First stop band of a dielectric stack of six layers

An infinite stack of period 1 has thicknesses d = 0.05, 0.75, 0.05, 0.05, 0.05 and 0.05 and permittivities ε = 12, 16, 5, 3, 1 and 9. Let ν be the period over the vacuum wavelength, and λ = (2πν)². At normal incidence −(p u′)′ = λ w u, with p = 1 and w = ε. Bound the edges ν₁ and ν₂ of the first gap.

Bounds are rounded outwards (lower ones down, upper ones up). Percentages come from the printed numbers, and those after “at least” are rounded down.

The edges are the two lowest antiperiodic eigenvalues λⱼ = 1/xⱼ, and by Hadamard's theorem the period's transfer matrix has (2 + tr T)/4 = Π(1 − λxⱼ). A layer with r = d/p, m = wd and φ² = λrm multiplies (u, pu′) by [[cos φ, r sin φ/φ], [−λm sin φ/φ, cos φ]]. The running product T is a power series with exact rational coefficients, shown here cut short and rounded:

through layer | r | m | T₁₁ | T₁₂ | T₂₁ | T₂₂
1 | 0.05 | 0.6 | 1 − 0.015λ + 0.0000375λ² | 0.05 − 0.00025λ | −0.6λ + 0.003λ² | 1 − 0.015λ + 0.0000375λ²
2 | 0.75 | 12 | 1 − 4.965λ + 4.1198λ² | 0.8 − 1.3615λ | −12.6λ + 20.883λ² | 1 − 5.115λ + 4.3455λ²
3 | 0.05 | 0.25 | 1 − 5.6013λ + 5.1963λ² | 0.85 − 1.6224λ | −12.85λ + 22.204λ² | 1 − 5.3213λ + 4.7183λ²
4 | 0.05 | 0.15 | 1 − 6.2475λ + 6.3283λ² | 0.9 − 1.8917λ | −13λ + 23.092λ² | 1 − 5.4525λ + 4.9818λ²
5 | 0.05 | 0.05 | 1 − 6.8988λ + 7.4910λ² | 0.95 − 2.1654λ | −13.05λ + 23.421λ² | 1 − 5.4988λ + 5.0832λ²
6 | 0.05 | 0.45 | 1 − 7.5625λ + 8.7421λ² | 1 − 2.4513λ | −13.5λ + 26.674λ² | 1 − 5.9375λ + 6.1211λ²

The full, unrounded product has
(2 + tr T)/4 ≈ 1 − 3.375 λ + 3.715799 λ² − 1.616882 λ³ + 0.3742469 λ⁴ − 0.05366310 λ⁵ + …

The xⱼ are the Green's operator's eigenvalues, all positive, and Newton's identities give its traces sₙ = Σ xⱼⁿ:
s₁ = Σr Σm/4 = 1×13.5/4 = 3.375
s₂ ≈ 3.375 s₁ − 3.715799 × 2 ≈ 3.959027
s₃ ≈ 3.375 s₂ − 3.715799 s₁ + 1.616882 × 3 ≈ 5.671541
s₄ ≈ 3.375 s₃ − 3.715799 s₂ + 1.616882 s₁ − 0.3742469 × 4 ≈ 8.390491
s₅ ≈ 3.375 s₄ − 3.715799 s₃ + 1.616882 s₂ − 0.3742469 s₁ + 0.05366310 × 5 ≈ 12.65011

Since x₁ ≤ s₁, ν₁ ≥ 0.0866 (Lyapunov, Krein). The ratio sₙ/sₙ₋₁ bounds x₁ from below, being a weighted mean of the xⱼ. Likewise the roots of (s₃ − xs₂)(s₅ − xs₄) = (s₄ − xs₃)² are Ritz values, and bound x₁ and x₂ from below. From these s₂ to s₅, x² − 2.37222x + 1.27902 ≈ 0, so x₁ ≥ 1.5436 and x₂ ≥ 0.828. Each leaves less of s₅ for the other: x₁⁵ + x₂⁵ ≤ s₅, with x₂ ≤ x₁, gives x₁ ≤ 1.6509 and x₂ ≤ 1.32. The exact traces confirm all four. Without rounding, in terms of ν = 1/(2π√x), and ending at other traces, against a true gap of about 0.022316 (uncertified, from the roots of 2 + tr T):

last trace | ν₁ | ν₂ | share of the gap proved
1 | ≥ 0.0866 | ≥ 0.122 | none
2 | [0.112, 0.147] | ≥ 0.134 | none
3 | [0.119, 0.133] | ≥ 0.134 | 4.48%
4 | [0.1219, 0.1306] | [0.136, 0.353] | 24.2%
5 | [0.1238, 0.1281] | [0.138, 0.175] | 44.4%
6 | [0.12537, 0.12614] | [0.1449, 0.1513] | 84.1%
7 | [0.125670, 0.125751] | [0.14750, 0.14843] | 97.5%
8 | [0.1257015, 0.1257095] | [0.14794, 0.14808] | 99.6%
9 | [0.1257045, 0.1257054] | [0.148011, 0.148029] | 99.95%

Nine traces take 31 ms and forbid 0.1257054 < ν < 0.148011, a band 16% as wide as its central frequency. By their upper bounds, the two edges supply at least 47% and 34% of s₁, and 72% and 27% of s₃. The travel time is Σ√(rm) ≈ 0.173 + 3.00 + 0.112 + 0.0866 + 0.0500 + 0.150, so Bragg's condition gives ν ≈ 0.140, inside the gap.